Vibrational levels v = 0 to 3 of ⁹Be⁸⁰Se

The ¹Σ⁺ state of ⁹Be⁸⁰Se, not rotating, is modelled in cm⁻¹ on the whole line by

H = −4.683 d²/dx² + V, V = 35160y² + 400y³ + 100y⁴ − 100y⁵ + 700y⁶, y = 1 − e⁻ˣ < 1.

Here x = 1.5(r − 1.901) for a bond length r in Å, and the reduced mass 8.0989 u gives the kinetic coefficient K = 4.683. V was fitted to CCSD(T)/def2-TZVPP energies from 1.63 to 2.27 Å (rms error 0.8 cm⁻¹ about its unrounded minimum) and made to keep a single well outside that range; the rounded numbers define H.

Enclose the eigenvalues E₀ < … < E₃. Could a single Morse curve have these 4 levels? All claims are about this model, not about experiment.

Bounds, including derived ones and any figure marked "at least", are rounded outwards (lower ones down, upper ones up). Unless stated otherwise, widths and differences come from the printed numbers.

A lower bound on E₃ from a trial function needs one on E₄ first. The Morse curve M = 35100(y + 0.0004)² − 2 lies under V, since V − M ≈ 1.994 − 28.08y + 60y² + 400y³ + 100y⁴ − 100y⁵ + 700y⁶ is never negative for y ≤ 1 (Sturm's theorem). Its levels, 811.1839(v + ½) − 4.683(v + ½)² − 2, are lower bounds by the min–max principle: E₀ ≥ 402.4, E₁ ≥ 1204.2, E₂ ≥ 1996.6, E₃ ≥ 2779.7 and E₄ ≥ 3553.4.

As trial functions take φ_v = exp(−(86.193 − v)x − 86.67e⁻ˣ) L_v^(172.386 − 2v)(173.34e⁻ˣ), with L a Laguerre polynomial. They are the eigenfunctions of a Morse curve close to 35177(y + 0.000265)², and their mean energies ε and variances σ² are rational. Kato's inequalities, ε − σ²/(β − ε) ≤ E_v ≤ ε + σ²/(ε − α) for E_(v−1) ≤ α < ε < β ≤ E_(v+1), pass each level's best bound so far to its neighbour. Going down, the first step is 2784.36942 − 4.698/(3553.4 − 2784.36942) for E₃. Going up from E₀ ≤ 404.6315, the first step is 1207.02361 + 1.818/802.39211 for E₁.

v | ε | σ² | lower | upper
0 | 404.63147 | 1.001 | 404.6302 | 404.6315
1 | 1207.02361 | 1.818 | 1207.0213 | 1207.0259
2 | 2000.26607 | 1.964 | 2000.2635 | 2000.2686
3 | 2784.36942 | 4.698 | 2784.3633 | 2784.3755

Lehmann's method uses all functions at once: if (H − λ)(H − 3553.4) is negative on a j-dimensional space, at least j levels lie between λ and 3553.4, and as at most 4 lie below that, E_(4−j) > λ. Take exp(−(83.193 + k)x − 86.67e⁻ˣ) for k = 0, …, N − 1, which span φ₀ to φ₃ at N = 4. With Ritz values from above, the widths, in parts per million of the fundamental (802.4 cm⁻¹), are as follows. The first row is the table above, and the others are taken before rounding. Only the first row's time includes optimizing the exponents.

functions | E₀ | E₁ | E₂ | E₃ | time
one each | 1.6 | 5.7 | 6.4 | 15 | 500 ms
N = 4 | 0.011 | 0.36 | 1.3 | 7.3 | 6 ms
N = 8 | <0.001 | <0.001 | <0.001 | 0.012 | 8 ms
N = 12 | <0.001 | <0.001 | <0.001 | <0.001 | 10 ms

Combining the same 4 functions divides the width by 150 for E₀, and by 2.1 for E₃. For v = 1, ε is provably below E_v (by 0.00033), so the mean alone would have been a false upper bound. The best of these enclosures for ⁹Be⁸⁰Se, rounded outwards, are:

v | E_v | E_v − 2E_(v−1) + E_(v−2)
0 | [404.63038, 404.63039] | –
1 | [1207.02394, 1207.02395] | –
2 | [2000.26574, 2000.26575] | [−9.15178, −9.15174]
3 | [2784.36636, 2784.36637] | [−9.14120, −9.14116]

A Morse spectrum has equal second differences, so these levels are not one. Extrapolating it from the lowest three gives 3E₂ − 3E₁ + E₀ for v = 3. That lies in [2784.35575, 2784.35582], and is too low by at least 0.010 cm⁻¹.

Gaps and ratios use the printed bounds unless stated. Intermediate decimals and uncertified values are each rounded from full precision.